Bose–Hubbard model on the zincblende lattice at filling 1/3

Each site of the infinite zincblende lattice (the diamond net, with A and B sites alternating) holds any number of bosons, n = b†b. An A site (1/2 of all) has 4 neighbours, and a B site has 4 neighbours.
H = −Σ_⟨ij⟩ K_ij + Σ u_i, with K_ij = b_i†b_j + h.c. and u = 4n(n − 1), to which B sites add 6n.
Bound e, the lowest energy per site at mean density ⟨n⟩ = 1/3.

Bounds and percentage ranges are rounded outwards (lower ends down, upper ends up). Gaps and other percentages come from the printed numbers.

Anderson's bound writes H as a sum of overlapping cluster Hamiltonians h, each at least its lowest level. A chemical potential handles the density: replacing u by v = u + 2n shifts e by 2/3. Each h conserves N = Σ n, so small N can be diagonalized (levels at or near the minimum are rounded down, to certified floors). For the tail of large N, h is bounded by a sum of one-site floors, since ±K_ij ≤ n_i + n_j.
A bond, from A to B, has h = −K₁₂ + ¼v₁ + ¼v₂. On |0, 2⟩, |1, 1⟩, |2, 0⟩ it is [6, −√2, 0; −√2, 5/2, −√2; 0, −√2, 3]. For N = 0…2 the lowest levels are 0, −0.0001, 1.063. For whole n the floor is n² − 1.5n ≥ n − 1.5 on A and n² ≥ n on B, so h ≥ N − 1.5, which is at least 0.5 from N = 2 on. So e ≥ −2/3 + 2 × (−0.0001) ≥ −0.667.

For the star of bonds around a B site, let h be u + 0.62n at the centre, plus the mean of u + 0.62n − 4K over its 4 neighbours. For N = 0…6 the lowest levels are 0, −0.414, −0.633, −0.6334, −0.348, 0.686, 2.149. For whole n the floor is 4n² − 1.38n ≥ 1.2n on the centre and n² − 1.845n ≥ 1.2n − 2.09 on each of 4 tips, so h ≥ 1.2N − 8.36, which is at least 0.04 from N = 7 on. The stars add up to H with u replaced by u + 0.62n, so e ≥ −31/150 + 1/2 × (−0.6334) ≥ −0.524.

Trial states bound e from above. The best Gutzwiller product of one-site states that was found has probabilities P(0), P(1), … ≈ 0.485, 0.494, 0.021, <0.001, … with |⟨b⟩| = 0.64 on A, and 0.872, 0.124, 0.004, <0.001, … with |⟨b⟩| = 0.36 on B. From its unrounded amplitudes, on-site energy 0.492 and hopping −0.912 give e ≤ −0.420. Products of clusters of 2 sites, holding 1/4 of the bonds, give −0.428. Those of 4 sites, holding 3/8 of the bonds, give −0.432.

In the table, a cluster's bonds first have equal weights within a class, each with its share of its ends. Then each u, n and bond gets its own weight. The chemical potential is optimized for every entry. Sectors up to the listed N are certified one by one, on symmetric states, which hold the lowest level by Perron–Frobenius. A double star is a bond and every bond that touches it. Gaps from the reweighted bounds to −0.432 are relative to T = 0.907, the size of the hopping energy in the cluster product.
clusters | sites | N ≤ | states in the largest sector | e ≥ (equal) | e ≥ (reweighted) | gap | seconds
bonds | 2 | 24 | 25 | −0.667 | −0.667 | 26% | 0.09
stars | 5, 5 | 6 | 27 | −0.598 | −0.524 | 10% | 0.1
hexagons | 6 | 7 | 152 | −0.569 | −0.569 | 15% | 0.1
double stars | 8 | 13 | 6160 | −0.548 | −0.513 | 8.9% | 2

Once averaged over the lattice's symmetries, a state has the same ⟨n⟩, ⟨u⟩ and ⟨K⟩ throughout each class, and reweighting exploits that. The optimum of the equally weighted double stars has these uncertified averages:
part | averages | its best share of the class's u or K
α: 1 B site of degree 4 | ⟨n⟩ = 0.11, ⟨u⟩ = 0.69 | 0.94
β: 1 A site of degree 4 | ⟨n⟩ = 0.59, ⟨u⟩ = 0.04 | 0.37
γ: 3 B sites of degree 1 | ⟨n⟩ = 0.12, ⟨u⟩ = 0.72 | 0.06
δ: 3 A sites of degree 1 | ⟨n⟩ = 0.50, ⟨u⟩ = 0.07 | 0.63
1 bond α–β | ⟨K⟩ = 0.37 | 0.27
3 bonds β–γ | ⟨K⟩ = 0.52 | 0.10
3 bonds α–δ | ⟨K⟩ = 0.43 | 0.63
After reweighting, ⟨u⟩ = 0.79 to 0.80 on B sites, ⟨u⟩ = 0.09 on A sites and ⟨K⟩ = 0.48 on bonds. Leaving the weights of n, of u or of the bonds unoptimized gives −0.515, −0.519 or −0.542. With all weights free, also making equivalent sites agree on every P(n) up to n = 4 adds nothing visible. Thus −0.513 ≤ e ≤ −0.432, and the Gutzwiller bound is too high by 1.3% to 11% of T.

With the hopping scaled by s, using reweighted double stars:
s | e ≥ | Gutzwiller e ≤ | its largest |⟨b⟩|
1/4 | −0.032 | −0.019 | 0.49
1/2 | −0.130 | −0.085 | 0.54
3/4 | −0.294 (limited by the tail) | −0.218 | 0.60
5/4 | −0.767 | −0.666 | 0.65
3/2 | −1.044 | −0.938 | 0.65
2 | −1.637 | −1.524 | 0.64
As e is concave in s, the true hopping energy at s = 1 is at least (−1.637 + 0.432)/1 = −1.205 and at most (−0.432 + 0.13)/0.5 = −0.604.